Two coupled potential curves

(a) A particle on the line with two internal states has H = −d²/dx² + [[V₁, C], [C, V₂]] (ħ²/2m = 1), with V₁ = x², V₂ = 9x² − 6x and C = x. Enclose its lowest energy E₀.
(b) As in (a), with V₂ = 9x² − 6x + 1.

Bounds are rounded outwards (lower ones down, upper ones up). Gaps and percentages come from the rounded numbers as printed.

(a) Each channel obeys −d²/dx² ≥ W′ − W² with a W of its own. So with Uᵢ = Vᵢ + Wᵢ′ − Wᵢ², H ≥ E if U₁ > E and (U₁ − E)(U₂ − E) ≥ C² everywhere.

Take W₁ = W₂ = x, and E = −1/2. Then
  U₁ − E = 3/2
  U₂ − E = 8x² − 6x + 3/2
  (U₁ − E)(U₂ − E) − C² = 11x² − 9x + 9/4 = 9(x − 1/2)² + 2x²
so E₀ ≥ −1/2 = −0.5.

Take W₁ = x and W₂ = 12x/5 − 6/5, and E = 2/3. Then
  U₁ − E = 1/3
  U₂ − E = 81x²/25 − 6x/25 + 22/75
  (U₁ − E)(U₂ − E) − C² = 2x²/25 − 2x/25 + 22/225 = (2/25)(x − 1/2)² + 7/90
so E₀ ≥ 2/3 > 0.66.

Upper bound. Put exp(−a(x − bᵢ)²/2) in channel i, with overlap exp(−a(b₁ − b₂)²/4). For a = 1, b₁ = 0 and b₂ = 1, the channels' energies are 1/2 + 1/2 = 1 and 1/2 + 9/2 + 3 = 8, and their coupling is e^(−1/4)/2. So E₀ ≤ 9/2 − √((7/2)² + e^(−1/2)/4) < 0.98.

So 0.66 ≤ E₀ ≤ 0.98, a gap of 16% of the height above the lower adiabatic curve's minimum (2.00). Numerically (uncertified) E₀ ≈ 0.905. On the same scale the lower bounds −0.50 and 0.66 miss it by 70% and 12%, and the upper by 3.8%.

(b) Take W₁ = W₂ = x, and E = 2/5. Then
  U₁ − E = 3/5
  U₂ − E = 8x² − 6x + 8/5
  (U₁ − E)(U₂ − E) − C² = 19x²/5 − 18x/5 + 24/25 = (19/5)(x − 9/19)² + 51/475
so E₀ ≥ 2/5 = 0.4.

For a = 1, b₁ = 0 and b₂ = 1, the channels' energies are 1/2 + 1/2 = 1 and 1/2 + 9/2 + 4 = 9, and their coupling is e^(−1/4)/2. So E₀ ≤ 5 − √(4² + e^(−1/2)/4) < 0.982.

So 0.400 ≤ E₀ ≤ 0.982, a gap of 47% of the height above the lower adiabatic curve's minimum (1.24). Numerically (uncertified) E₀ ≈ 0.9343. On the same scale the lower bound misses it by 43%, and the upper by 3.8%.